Weighted Anderson clusters for the spin-(½, 1) Heisenberg cross-coupled ladder with four-spin exchange

Each cell n ∈ ℤ has spins aₙ and bₙ of lengths ½ and 1 (ħ = 1), and

H = Σₙ [aₙ·aₙ₊₁ + bₙ·bₙ₊₁ + aₙ·bₙ − 0.25 (aₙ·bₙ₊₁ + bₙ·aₙ₊₁) − (aₙ·bₙ₊₁)(bₙ·aₙ₊₁)].

Bound the ground-state energy per cell, e, by sharing each coupling among its copies in a finite cluster, equally and then optimally.

Gaps come from the printed, rounded bounds.

If the translates of K add up to H, then e is at least K's lowest level. All bounds are verified and rounded outwards. On the consecutive sites a₁, b₁, a₂, b₂ (written a₁…b₂), equal shares give

K = a₁·a₂ + b₁·b₂ + (1/2) (a₁·b₁ + a₂·b₂) − (1/4) (a₁·b₂ + b₁·a₂) − (a₁·b₂)(b₁·a₂).

For total spin 0, with a₁ + b₁ of length ½ or 3/2, the matrix is [[−35/12, −2√2/3], [−2√2/3, −25/12]]. The sectors of K begin at −(10 + √17)/4 ≈ −3.531 for total spin 0 (2 multiplets), −2.692 for 1 (4), −1.110 for 2 (3) and 1.25 for 3 (1). So e ≥ −3.531.

On b₁…b₃, equal shares give

K = a₂·a₃ + (1/2) (b₁·b₂ + b₂·b₃ + a₂·b₂ + a₃·b₃) − (1/4) a₂·b₃ − (1/8) (b₁·a₂ + b₂·a₃) − (a₂·b₃)(b₂·a₃).

The sectors of K begin at −2.397 for total spin 0 (4 multiplets), −3.0472 for 1 (9), −2.109 for 2 (8), −0.681 for 3 (4) and 1.25 for 4 (1). So e ≥ −3.048.

The lowest multiplet has ⟨b₁·b₂⟩ = −1.37 and ⟨b₂·b₃⟩ = −1.48; ⟨a₂·b₂⟩ = −0.59 and ⟨a₃·b₃⟩ = −0.65; ⟨b₁·a₂⟩ = 0.431 and ⟨b₂·a₃⟩ = 0.454. To first order, moving part of a positive coupling to a copy with a higher mean, or of a negative coupling to a copy with a lower mean, raises the level. Optimizing and rounding gives

K = a₂·a₃ + 0.55 b₁·b₂ + 0.45 b₂·b₃ + 0.7 a₂·b₂ + 0.3 a₃·b₃ − 0.25 a₂·b₃ − 0.95 b₁·a₂ + 0.7 b₂·a₃ − (a₂·b₃)(b₂·a₃).

The sectors of K begin at −2.484 for total spin 0, −3.026 for 1, −2.264 for 2, −0.791 for 3 and 1.25 for 4. So e ≥ −3.026.

Matrix-product states of bond dimension χ give e ≤ −2.596 (χ = 2), −2.707 (χ = 4), −2.753 (χ = 8), −2.763 (χ = 16), −2.765 (χ = 32) and −2.766 (χ = 48). For 9 of the 14 clusters tried, picked by their results, the table has the lower bound with equal shares, that level's total spin, and the bound with optimized shares. A gap is the distance to −2.766 as a fraction of |e| ≈ 2.766.

cluster | spins | states | equal shares | total spin | gap | optimized | gap | time
a₁…b₂ | 4 | 36 | −3.531 | 0 | 28% | −3.531 | 28% | 0.01 s
b₁…b₃ | 5 | 108 | −3.048 | 1 | 10% | −3.026 | 9.4% | 0.03 s
b₁…a₄ | 6 | 216 | −2.930 | 3/2 | 5.9% | −2.919 | 5.5% | 0.07 s
b₁…b₄ | 7 | 648 | −2.963 | ½ | 7.1% | −2.904 | 5.0% | 0.2 s
a₁…b₄ | 8 | 1296 | −2.986 | 0 | 8.0% | −2.899 | 4.8% | 1 s
a₁…a₅ | 9 | 2592 | −2.930 | ½ | 5.9% | −2.865 | 3.6% | 2 s
b₁…b₅ | 9 | 3888 | −2.885 | 1 | 4.3% | −2.841 | 2.7% | 2 s
b₁…a₆ | 10 | 7776 | −2.855 | 3/2 | 3.2% | −2.828 | 2.2% | 3 s
a₁…a₆ | 11 | 15552 | −2.872 | 1 | 3.8% | −2.824 | 2.1% | 10 s

So −2.824 ≤ e ≤ −2.766. The lower bound comes from the row a₁…a₆, by a separate certificate that is not printed. On a₁…a₅ optimizing gains 0.065. With the rest kept equal, reweighting aₙ·aₙ₊₁, bₙ·bₙ₊₁ and aₙ·bₙ alone recovers 86% of the unrounded gain; aₙ·bₙ₊₁ and bₙ·aₙ₊₁ alone, 17%; (aₙ·bₙ₊₁)(bₙ·aₙ₊₁) alone, 12% (separate gains need not add up).

On a₁…a₆, the rounded shares below, listed from left to right, prove e ≥ −2.826. This cluster's −2.824 in the table above uses the shares before rounding. At the optimum, some state of the lowest level gives all copies of a term one mean. The means are uncertified.

term | copies' means at equal shares | new shares | common mean at the optimum | trial state
aₙ·aₙ₊₁ | −0.36, −0.32, −0.33, −0.33, −0.37 | 0.32, 0.38, 0.12, 0.09, 0.09 | −0.333 | −0.317
bₙ·bₙ₊₁ | −1.45, −1.23, −1.24, −1.43 | 0.04, 0.24, 0.47, 0.25 | −1.296 | −1.255
aₙ·bₙ | −0.82, −0.69, −0.71, −0.69, −0.74 | 0, 0.29, 0.35, 0.27, 0.09 | −0.728 | −0.738
aₙ·bₙ₊₁ | 0.49, 0.47, 0.46, 0.49 | 0.26, −0.72, −0.06, 0.27 | 0.476 | 0.465
bₙ·aₙ₊₁ | 0.49, 0.46, 0.47, 0.46, 0.44 | −0.3, 0.4, 0.08, −0.27, −0.16 | 0.472 | 0.465
(aₙ·bₙ₊₁)(bₙ·aₙ₊₁) | 0.24, 0.22, 0.22, 0.23 | −0.25, −0.33, −0.2, −0.22 | 0.229 | 0.224

Periodic rings have the uncertified energies per cell −2.8980 for 4 cells (below [−2.824, −2.766]), −2.5174 for 5 (above) and −2.8207 for 6 (inside).

With coupling J on (aₙ·bₙ₊₁)(bₙ·aₙ₊₁), the cluster b₁…b₃ has these rounded best shares. The upper bounds use χ ≤ 16.

J | equal-share bound | shares of bₙ·bₙ₊₁ | aₙ·bₙ | bₙ·aₙ₊₁ | e ≥ | e ≤
−0.25 | −2.864 | 0.5, 0.5 | 0.75, 0.25 | −1.25, 1 | −2.834 | −2.598
−0.5 | −2.924 | 0.5, 0.5 | 0.7, 0.3 | −1.4, 1.15 | −2.897 | −2.652
−1.5 | −3.176 | 0.6, 0.4 | 0.7, 0.3 | −0.5, 0.25 | −3.159 | −2.876
−2 | −3.311 | 0.6, 0.4 | 0.7, 0.3 | −0.1, −0.15 | −3.292 | −2.993